Ground-state bootstrap of a Fermi–Pasta–Ulam–Tsingou chain with fixed ends

On the whole of ℝ⁴, with ħ = 1, H = ½(p_x² + p_y² + p_z² + p_w²) + V and
  V = [x⁴ + (y − x)⁴ + (z − y)⁴ + (w − z)⁴ + w⁴] + 0.25(x² + y² + z² + w²).
Bound the ground energy E₀ on both sides.

Bounds, including derived ones, are rounded outwards (lower ones down, upper ones up). Widths, growth factors and percentages come from the printed numbers, and keep two significant digits.

Expanded, V = 2x⁴ − 4x³y + 6x²y² − 4xy³ + 2y⁴ − 4y³z + 6y²z² − 4yz³ + 2z⁴ − 4z³w + 6z²w² − 4zw³ + 2w⁴ + 0.25x² + 0.25y² + 0.25z² + 0.25w². The ground state is invariant under (x, y, z, w) → (−x, −y, −z, −w) and (x, y, z, w) → (w, z, y, x). The partial derivatives of V are
  V_x = 8x³ − 12x²y + 12xy² − 4y³ + 0.5x
  V_y = −4x³ + 12x²y − 12xy² + 8y³ − 12y²z + 12yz² − 4z³ + 0.5y
  V_z = −4y³ + 12y²z − 12yz² + 8z³ − 12z²w + 12zw² − 4w³ + 0.5z
  V_w = −4z³ + 12z²w − 12zw² + 8w³ + 0.5w
Stationarity, ⟨[H, O]⟩ = 0, gives
  O = xp_x: ⟨p_x²⟩ = 8⟨x⁴⟩ − 12⟨x³y⟩ + 12⟨x²y²⟩ − 4⟨xy³⟩ + 0.5⟨x²⟩
  O = yp_y: ⟨p_y²⟩ = −4⟨x³y⟩ + 12⟨x²y²⟩ − 12⟨xy³⟩ + 8⟨y⁴⟩ − 12⟨y³z⟩ + 12⟨y²z²⟩ − 4⟨yz³⟩ + 0.5⟨y²⟩
  O = xp_y − yp_x: −4⟨x⁴⟩ + 4⟨x³y⟩ − 4⟨xy³⟩ − 12⟨xy²z⟩ + 12⟨xyz²⟩ − 4⟨xz³⟩ + 4⟨y⁴⟩ = 0
  O = xp_z − zp_x: −8⟨x³z⟩ + 12⟨x²yz⟩ − 4⟨xy³⟩ − 12⟨xyz²⟩ + 8⟨xz³⟩ − 12⟨xz²w⟩ + 12⟨xzw²⟩ − 4⟨xw³⟩ + 4⟨y³z⟩ = 0
  O = yp_w − wp_y: 4⟨x³w⟩ − 12⟨x²yw⟩ + 12⟨xy²w⟩ − 8⟨y³w⟩ + 12⟨y²zw⟩ − 4⟨yz³⟩ − 12⟨yzw²⟩ + 8⟨yw³⟩ + 4⟨z³w⟩ = 0
  O = zp_w − wp_z: 4⟨y³w⟩ − 12⟨y²zw⟩ + 12⟨yz²w⟩ − 4⟨z⁴⟩ + 4⟨z³w⟩ − 4⟨zw³⟩ + 4⟨w⁴⟩ = 0
So E₀ = ⟨ε⟩, with ε = 6x⁴ − 12x³y + 18x²y² − 12xy³ + 6y⁴ − 12y³z + 18y²z² − 12yz³ + 6z⁴ − 12z³w + 18z²w² − 12zw³ + 6w⁴ + 0.5x² + 0.5y² + 0.5z² + 0.5w².

Every state has ⟨O†O⟩ ≥ 0, and the ground state also has ⟨O†[H, O]⟩ ≥ 0, as O cannot lower its energy. For O = ∂_x + W, with a polynomial W, these are ⟨P⟩ ≥ 0 and ⟨N⟩ ≥ 0, where
  P = xV_x + W² − W_x, N = ½V_xx − 2WV_x + 0.5|∇W|², and likewise in the other variables.

From below:
  O = ∂_x + 1.8x − 0.5y − 0.1z: P₁ = 8x⁴ − 12x³y + 12x²y² − 4xy³ + 3.74x² − 1.8xy − 0.36xz + 0.25y² + 0.1yz + 0.01z² − 1.8
  O = ∂_y − 0.5x + 1.9y − 0.5z − 0.1w: P₂ = −4x³y + 12x²y² − 12xy³ + 8y⁴ − 12y³z + 12y²z² − 4yz³ + 0.25x² − 1.9xy + 0.5xz + 0.1xw + 4.11y² − 1.9yz − 0.38yw + 0.25z² + 0.1zw + 0.01w² − 1.9
  O = ∂_z − 0.1x − 0.5y + 1.9z − 0.5w: P₃ = −4y³z + 12y²z² − 12yz³ + 8z⁴ − 12z³w + 12z²w² − 4zw³ + 0.01x² + 0.1xy − 0.38xz + 0.1xw + 0.25y² − 1.9yz + 0.5yw + 4.11z² − 1.9zw + 0.25w² − 1.9
  O = ∂_w − 0.1y − 0.5z + 1.8w: P₄ = −4z³w + 12z²w² − 12zw³ + 8w⁴ + 0.01y² + 0.1yz − 0.36yw + 0.25z² − 1.8zw + 3.74w² − 1.8
  ε − 0.5P₁ − 0.5P₂ − 0.5P₃ − 0.5P₄ = 2x⁴ − 4x³y + 6x²y² − 4xy³ + 2y⁴ − 4y³z + 6y²z² − 4yz³ + 2z⁴ − 4z³w + 6z²w² − 4zw³ + 2w⁴ − 1.5x² + 1.8xy + 0.12xz − 0.1xw − 1.81y² + 1.8yz + 0.12yw − 1.81z² + 1.8zw − 1.5w² + 3.7
This is 2.86 plus a sum of squares, whose exact Gram matrix has size 11.
Hence E₀ ≥ 2.86.

From above:
  O = ∂_x + 3.7x − 0.1y − 0.1z − 0.1w: N₅ = −59.2x⁴ + 90.4x³y + 1.6x³z + 1.6x³w − 91.2x²y² − 2.4x²yz − 2.4x²yw + 32xy³ + 2.4xy²z + 2.4xy²w − 0.8y⁴ − 0.8y³z − 0.8y³w + 8.3x² − 11.9xy + 0.1xz + 0.1xw + 6y² + 7.11
  O = ∂_y − 0.1x + 3.8y − 0.1w: N₆ = −0.8x⁴ + 32.8x³y − 0.8x³w − 93.6x²y² + 2.4x²yw + 92.8xy³ − 2.4xy²z − 2.4xy²w + 2.4xyz² − 0.8xz³ − 60.8y⁴ + 91.2y³z + 1.6y³w − 91.2y²z² − 2.4y²zw + 30.4yz³ + 2.4yz²w − 0.8z³w + 6x² − 11.9xy + 8.2y² − 12yz + 0.1yw + 6z² + 7.48
  O = ∂_z − 0.1x + 3.8z − 0.1w: N₇ = −0.8xy³ + 2.4xy²z − 2.4xyz² + 1.6xz³ − 2.4xz²w + 2.4xzw² − 0.8xw³ + 30.4y³z − 0.8y³w − 91.2y²z² + 2.4y²zw + 91.2yz³ − 2.4yz²w − 60.8z⁴ + 92.8z³w − 93.6z²w² + 32.8zw³ − 0.8w⁴ + 0.1xz + 6y² − 12yz + 8.2z² − 11.9zw + 6w² + 7.48
  O = ∂_w − 0.1x − 0.1y − 0.1z + 3.7w: N₈ = −0.8xz³ + 2.4xz²w − 2.4xzw² + 1.6xw³ − 0.8yz³ + 2.4yz²w − 2.4yzw² + 1.6yw³ − 0.8z⁴ + 32z³w − 91.2z²w² + 90.4zw³ − 59.2w⁴ + 0.1xw + 0.1yw + 6z² − 11.9zw + 8.3w² + 7.11
  −ε − 0.14N₅ − 0.14N₆ − 0.14N₇ − 0.14N₈ = 2.4x⁴ − 5.248x³y − 0.224x³z − 0.112x³w + 7.872x²y² + 0.336x²yz − 5.36xy³ − 0.336xy²z − 0.112xw³ + 2.624y⁴ − 4.912y³z + 7.536y²z² − 4.912yz³ − 0.336yz²w + 0.336yzw² − 0.224yw³ + 2.624z⁴ − 5.36z³w + 7.872z²w² − 5.248zw³ + 2.4w⁴ − 2.502x² + 3.332xy − 0.028xz − 0.028xw − 3.328y² + 3.36yz − 0.028yw − 3.328z² + 3.332zw − 2.502w² − 4.0852
This is −6.1 plus a sum of squares, whose exact Gram matrix has size 11.
Hence E₀ ≤ 6.1.

Give weight 1 to x, y, z and w and weight 2 to each momentum. Both conditions, for all O up to a total weight, and stationarity, for products of two such O, form a semidefinite program in the moments. Its least and greatest ⟨H⟩ bound E₀, and its duals are checked exactly. The width between the bounds is relative to the zero-point energy, E₀ − min V ≈ 3.91.

constraints | free moments | lower | upper | width | seconds
⟨V⟩ with position moments only | 25 | 0 | none | — | 0.04
weight 2, without ⟨O†[H, O]⟩ ≥ 0 | 23 | 2.93 | none | — | 0.06
weight 2 (19 operators) | 23 | 2.93 | 5.50 | 0.66 | 0.1
weight 3 (55 operators) | 79 | 3.9043 | 4.002 | 0.025 | 0.9
weight 4 (140 operators) | 209 | 3.911667 | 3.9129 | 3.2×10⁻⁴ | 16

Trial states give E₀ ≤ 4.28 (Hartree product) and E₀ ≤ 3.911717 (15 oscillator states a variable). The bootstrap's upper bound passes the first at weight 3.

With constraints left out at weight 3, each bound's distance from the opposite end of the best interval, [3.911667, 3.911717], grows by the factor in brackets:

restriction | lower | upper
momenta appear in no product | 3.891 (×2.8) | 5.14 (×14)
no O above weight 2 mixes variables | 3.51 (×54) | 4.57 (×7.3)
⟨O†[H, O]⟩ ≥ 0 only to weight 2, stationarity kept | 2.93 (×130) | 5.50 (×18)
⟨O†O⟩ only to weight 2 | 2.93 (×130) | 5.50 (×18)
no O of weight 3 acts on x or w | 3.32 (×80) | 4.99 (×12)

The same constraints bound other means. The further columns are uncertified.

mean of | certified at weight 3 | a loose optimum at weight 2, without ⟨O†[H, O]⟩ ≥ 0 | Hartree product state
x² | [0.222, 0.233] | 0.3008 | 0.19
y² | [0.235, 0.249] | 0.32 | 0.17
xy | [0.0703, 0.0797] | 0.093 | 0 within 10⁻⁴
yw | [0.0310, 0.0404] | 0.043 | 0 within 10⁻⁴
x⁴ | [0.1439, 0.1528] | 0.09400 | 0.10
p_x² | [1.235, 1.270] | 0.91 | 1.31

The loose optimum has ⟨x⁴⟩/⟨x²⟩² = 1.04, while the true ratio is in [2.65, 3.11]. The covariance of x and y is in [0.0703, 0.0797], so they are correlated. A Gaussian with variances 0.19, 0.17, 0.17 and 0.19 gives E₀ ≤ 4.308, above the best upper bound by 10% of the zero-point energy.